A contact force in a quartic potential

(a) A particle on the line has H = −d²/dx² + (1/2)δ(x) + V with V = x⁴/2 + x²/4 − |x|/2 (ħ²/2m = 1). Enclose its lowest energy E₀.
(b) As in (a), with H = −d²/dx² + 2δ(x) + V.

Bounds are rounded outwards (lower ones down, upper ones up). Gaps and percentages come from the rounded numbers as printed.

(a) The ground state is even, so work on x > 0. The energy is ∫(ψ′² + Vψ²) + (1/4)ψ(0)². Completing the square with any W gives ∫((ψ′ + Wψ)² + Uψ²), with U = V + W′ − W², plus a boundary term. The boundary term is (W(0) + 1/4)ψ(0)², so W(0) = −1/4 gives E₀ ≥ inf U.

With W = ax − 1/4, inf U is largest near a = 0.985. For W = x − 1/4, U = x⁴/2 + x²/4 − x/2 + 1 − (x² − x/2 + 1/16), and
  U − 21/32 = x⁴/2 − 3x²/4 + 9/32 = (1/2)(x² − 3/4)² ≥ 0
so E₀ ≥ 21/32 > 0.65.

With W = −1/4 + ax + bx², inf U is largest near a = 0.902 and b = 0.258. For W = −1/4 + 9x/10 + x²/4, U = x⁴/2 + x²/4 − x/2 + x/2 + 9/10 − (x⁴/16 + 9x³/20 + 137x²/200 − 9x/20 + 1/16), and
  U − 67/80 = 7x⁴/16 − 9x³/20 − 87x²/200 + 9x/20 = x(x − 1)²(7x/16 + 599/1600) + (81/1600)x(x − 11/9)² ≥ 0
so E₀ ≥ 67/80 > 0.83.

Upper bound. In this form of the energy a trial state needs no condition at 0. Take ψ = (1 + 3x)φ with φ = e^(−2x), so that ψ′/φ = 1 − 6x. Averaging over the normalized φ², ⟨xⁿ⁺¹⟩/⟨xⁿ⟩ = (n + 1)/4, so ⟨x⟩ = 1/4, ⟨x²⟩ = 1/8, ⟨x³⟩ = 3/32, ⟨x⁴⟩ = 3/32, ⟨x⁵⟩ = 15/128 and ⟨x⁶⟩ = 45/256. Then
  norm = ⟨9x² + 6x + 1⟩ = 9/8 + 3/2 + 1 = 29/8
  kinetic = ⟨36x² − 12x + 1⟩ = 9/2 − 3 + 1 = 5/2
  potential = ⟨9x⁶/2 + 3x⁵ + 11x⁴/4 − 3x³ − 11x²/4 − x/2⟩ = 405/512 + 45/128 + 33/128 − 9/32 − 11/32 − 1/8 = 333/512
Also ψ(0)²/∫φ² = 4, so E₀ ≤ (5/2 + 333/512 + 1)/(29/8) = 2125/1856 < 1.15.

So 0.83 ≤ E₀ ≤ 1.15, a gap of 29% of the zero-point energy (1.09). Numerically (uncertified) E₀ ≈ 0.930. On the same scale the lower bounds 0.65 and 0.83 miss it by 26% and 9.2%, and the upper by 20%.

(b) The energy is ∫(ψ′² + Vψ²) + ψ(0)². The boundary term is (W(0) + 1)ψ(0)², so W(0) = −1 gives E₀ ≥ inf U.

With W = ax − 1, inf U is largest near a = 1.89. For W = 11x/6 − 1, U = x⁴/2 + x²/4 − x/2 + 11/6 − (121x²/36 − 11x/3 + 1), and
  U − 5/6 = x⁴/2 − 28x²/9 + 19x/6 = (1/2)x²(x − 3/2)² + (3/2)x(x − 17/12)² + x²/72 + 5x/32 ≥ 0
so E₀ ≥ 5/6 > 0.83.

With W = −1 + ax + bx², inf U is largest near a = 2.06 and b = −0.348. For W = −1 + 25x/12 − x²/3, U = x⁴/2 + x²/4 − x/2 + 25/12 − 2x/3 − (x⁴/9 − 25x³/18 + 721x²/144 − 25x/6 + 1), and
  U − 1 = 7x⁴/18 + 25x³/18 − 685x²/144 + 3x + 1/12 = (x − 7/6)²(7x²/18 + 62x/27 + 3/49) + 223x²/21168 + 59x/3402 ≥ 0
so E₀ ≥ 1.

Upper bound. Take ψ = (1 + 4x)φ with φ = e^(−2x), so that ψ′/φ = 2 − 8x. Averaging over the normalized φ², ⟨xⁿ⁺¹⟩/⟨xⁿ⟩ = (n + 1)/4, so ⟨x⟩ = 1/4, ⟨x²⟩ = 1/8, ⟨x³⟩ = 3/32, ⟨x⁴⟩ = 3/32, ⟨x⁵⟩ = 15/128 and ⟨x⁶⟩ = 45/256. Then
  norm = ⟨16x² + 8x + 1⟩ = 2 + 2 + 1 = 5
  kinetic = ⟨64x² − 32x + 4⟩ = 8 − 8 + 4 = 4
  potential = ⟨8x⁶ + 4x⁵ + 9x⁴/2 − 6x³ − 15x²/4 − x/2⟩ = 45/32 + 15/32 + 27/64 − 9/16 − 15/32 − 1/8 = 73/64
Also ψ(0)²/∫φ² = 4, so E₀ ≤ (4 + 73/64 + 4)/5 = 117/64 < 1.83.

Take ψ = (1 + 3x + 9x²)φ with φ = e^(−5x/2), so that ψ′/φ = −45x²/2 + 21x/2 + 1/2. Averaging over the normalized φ², ⟨xⁿ⁺¹⟩/⟨xⁿ⟩ = (n + 1)/5, so ⟨x⟩ = 1/5, ⟨x²⟩ = 2/25, ⟨x³⟩ = 6/125, ⟨x⁴⟩ = 24/625, ⟨x⁵⟩ = 24/625, ⟨x⁶⟩ = 144/3125, ⟨x⁷⟩ = 1008/15625 and ⟨x⁸⟩ = 8064/78125. Then
  norm = ⟨81x⁴ + 54x³ + 27x² + 6x + 1⟩ = 1944/625 + 324/125 + 54/25 + 6/5 + 1 = 6289/625
  kinetic = ⟨2025x⁴/4 − 945x³/2 + 351x²/4 + 21x/2 + 1/4⟩ = 486/25 − 567/25 + 351/50 + 21/10 + 1/4 = 613/100
  potential = ⟨81x⁸/2 + 27x⁷ + 135x⁶/4 − 24x⁵ − 79x⁴/4 − 12x³ − 11x²/4 − x/2⟩ = 326592/78125 + 27216/15625 + 972/625 − 576/625 − 474/625 − 72/125 − 11/50 − 1/10 = 382922/78125
Also ψ(0)²/∫φ² = 5, so E₀ ≤ (613/100 + 382922/78125 + 5)/(6289/625) < 1.60.

So 1.00 ≤ E₀ ≤ 1.60, a gap of 37% of the zero-point energy (1.61). Numerically (uncertified) E₀ ≈ 1.454. On the same scale the lower bounds 0.83 and 1.00 miss it by 39% and 28%, and the upper bounds 1.83 and 1.60 by 23% and 9.1%.